Counting the bound states of the well r²e^(−r) + 12e^(−2r)

In the continuum in three dimensions, H = −∇² + V(r) (ħ = 1, mass ½), with V(r) = −15(r²e^(−r) + 12e^(−2r)). For E = 0, −3 and −10, limit the number N(ℓ) of levels below E with angular momentum ℓ, and the total Σ(2ℓ + 1)N(ℓ).

Limits and their constants are rounded outwards to the digits shown (lower ones down, upper ones up), before being turned into whole counts. The tables' limits and the percentages come from the printed numbers.

In t = ln r, N(ℓ) counts the levels of −d²/dt² − q below −λ², where λ = ℓ + ½ and q = r²(E − V). At E = 0, q = 15r⁴e^(−r) + 180r²e^(−2r), which peaks at r ≈ 3.9. As q ≤ 71.37 ≤ 8.5², only ℓ ≤ 7 can count (Hardy). Each nodal interval needs its own share of ∫q₊^p dt, where q₊ = max(q, 0) (Bargmann for p = 1, otherwise Glaser–Martin–Grosse–Thirring):
∫q₊ dt = 135, times 1/2, gives N ≤ 67.50/λ
∫q₊² dt = 875225/144 ≈ 6078.0, times 3/16, gives N ≤ 1140/λ³
∫q₊⁴ dt ≈ 1.9460×10⁷, times 945/8192, gives N ≤ 2245000/λ⁷
∫√q₊ dt ≈ 24.530, times 2/π, gives N ≤ 15.62, as V is monotonic (Calogero–Cohn)
Solvable wells in t, with y ∝ r^b, give both limits. Morse's c + A(2y − y²) has ⌈(√A − √(λ² − c))/|b| − ½⌉ levels. Pöschl and Teller's c + Ay/(1 + y)² has ⌈(√(A + b²/4) − 2√(λ² − c))/b − ½⌉ levels. A negative count means none. Interval arithmetic proves:
(a) Aimed at ℓ = 5, y = (r/3.9)^(3/4) allows q ≥ −38.86 + 100(2y − y²), so N ≥ ⌈77/6 − 4√(λ² + 38.86)/3⌉.
(b) Aimed at ℓ = 0, y = (r/3.6)^(2/3) allows q ≥ −12.08 + 61(2y − y²), so N ≥ ⌈11.215 − 3√(λ² + 12.08)/2⌉.
(c) Aimed at ℓ = 5, y = (r/3.5)³ allows q ≤ 25.61 + 200y/(1 + y)², so N ≤ ⌈4.241 − 2√(λ² − 25.61)/3⌉ for λ² > 25.61.
(d) Aimed at ℓ = 0, y = (r/3)^(3/2) allows q ≤ 304y/(1 + y)², so N ≤ ⌈11.135 − 4λ/3⌉.
The table has the three integral limits that depend on λ, which are to be rounded down, and the lettered ones, which are to be rounded up. Then come the range that all the limits prove, Calogero and Cohn's included, and the true N from a validated node count.
ℓ | p=1 | p=2 | p=4 | (a) | (b) | (c) | (d) | proved | N
0 | 135 | 9120 | 288000000 | 4.49 | 5.94 | none | 10.47 | 6–11 | 8
1 | 45.0 | 338 | 132000 | 4.28 | 5.53 | none | 9.14 | 6–10 | 7
2 | 27.0 | 72.96 | 3680 | 3.87 | 4.79 | none | 7.81 | 5–8 | 6
3 | 19.3 | 26.6 | 349 | 3.30 | 3.81 | none | 6.47 | 4–7 | 5
4 | 15.0 | 12.6 | 60.1 | 2.58 | 2.68 | none | 5.14 | 3–6 | 4
5 | 12.3 | 6.86 | 14.8 | 1.74 | 1.45 | 2.81 | 3.81 | 2–3 | 3
6 | 10.4 | 4.16 | 4.58 | 0.82 | 0.15 | 1.53 | 2.47 | 1–2 | 2
7 | 9.00 | 2.71 | 1.69 | −0.17 | −1.19 | 0.56 | 1.14 | 0–1 | 1
The total, 204, is bracketed by 6 + 18 + 25 + 28 + 27 + 22 + 13 = 139 and 11 + 30 + 40 + 49 + 54 + 33 + 26 + 15 = 258. For ℓ ≤ 7, Bargmann alone allows 1070, and all the integrals 481. Numerically, as λ rises from ½, N drops at λ ≈ 0.59, 1.84, 2.92, 3.88, 4.77, 5.59, 6.60 and 7.82. These have Σλ ≈ 34.01 and Σλ³ ≈ 1139, which are 50% and 99.9% of their Lieb–Thirring limits, 67.50 and 1140.

At E = −3, q = 3r²(−1 + 5r²e^(−r) + 60e^(−2r)), which peaks at r ≈ 2.8 and vanishes at 4.72. As q ≤ 37.78 ≤ 6.5², only ℓ ≤ 5 can count. The integrals are about 73.956, 1955.24, 1851000 and 16.912, so N ≤ 36.98/λ, 366.7/λ³, 213600/λ⁷ and 10.77.
(a) Aimed at ℓ = 4, y = (r/2.7)^(5/4) allows q ≥ −0.13 + 37(2y − y²), so N ≥ ⌈4.366 − 4√(λ² + 0.13)/5⌉.
(b) Aimed at ℓ = 0, y = r/2.2 allows q ≥ −1.72 + 35(2y − y²), so N ≥ ⌈5.416 − √(λ² + 1.72)⌉.
(c) Aimed at ℓ = 0, y = (r/2.6)^(3/4) allows q ≤ 0.02 + 38(2y − y²), so N ≤ ⌈7.720 − 4√(λ² − 0.02)/3⌉.
ℓ | p=1 | p=2 | p=4 | (a) | (b) | (c) | proved | N
0 | 73.96 | 2940 | 27400000 | 3.87 | 4.01 | 7.09 | 5–8 | 5
1 | 24.7 | 109 | 12600 | 3.13 | 3.42 | 5.73 | 4–6 | 4
2 | 14.8 | 23.5 | 350 | 2.34 | 2.59 | 4.40 | 3–5 | 4
3 | 10.6 | 8.56 | 33.2 | 1.55 | 1.67 | 3.06 | 2–4 | 3
4 | 8.22 | 4.03 | 5.72 | 0.75 | 0.72 | 1.73 | 1–2 | 2
5 | 6.73 | 2.21 | 1.41 | −0.05 | −0.24 | 0.39 | 0–1 | 1
The total, 87, is bracketed by 5 + 12 + 15 + 14 + 9 = 55 and 8 + 18 + 25 + 28 + 18 + 11 = 108.

At E = −10, q = 5r²(−2 + 3r²e^(−r) + 36e^(−2r)), which peaks at r ≈ 0.92 and vanishes at 2.25. As q ≤ 20.02 ≤ 4.5², only ℓ ≤ 3 can count. The integrals are about 34.089, 486.68, 139040 and 10.847, so N ≤ 17.05/λ, 91.26/λ³, 16040/λ⁷ and 6.91.
(a) Aimed at ℓ = 2, y = r allows q ≥ −3.86 + 23(2y − y²), so N ≥ ⌈4.295 − √(λ² + 3.86)⌉.
(b) Aimed at ℓ = 0, y = r/1.1 allows q ≥ −2.06 + 19(2y − y²), so N ≥ ⌈3.858 − √(λ² + 2.06)⌉.
(c) Aimed at ℓ = 2, y = (r/0.84)^(5/2) allows q ≤ 3.12 + 76y/(1 + y)², so N ≤ ⌈3.023 − 4√(λ² − 3.12)/5⌉ for λ² > 3.12.
(d) Aimed at ℓ = 0, y = (r/0.79)² allows q ≤ 0.04 + 88y/(1 + y)², so N ≤ ⌈4.217 − √(λ² − 0.04)⌉.
ℓ | p=1 | p=2 | p=4 | (a) | (b) | (c) | (d) | proved | N
0 | 34.1 | 731 | 2060000 | 2.26 | 2.33 | none | 3.76 | 3–4 | 3
1 | 11.4 | 27.1 | 939 | 1.82 | 1.78 | none | 2.74 | 2–3 | 3
2 | 6.82 | 5.85 | 26.3 | 1.11 | 0.97 | 1.61 | 1.73 | 2 | 2
3 | 4.88 | 2.13 | 2.50 | 0.28 | 0.07 | 0.61 | 0.73 | 1 | 1
The total, 29, is bracketed by 3 + 6 + 10 + 7 = 26 and 4 + 9 + 10 + 7 = 30.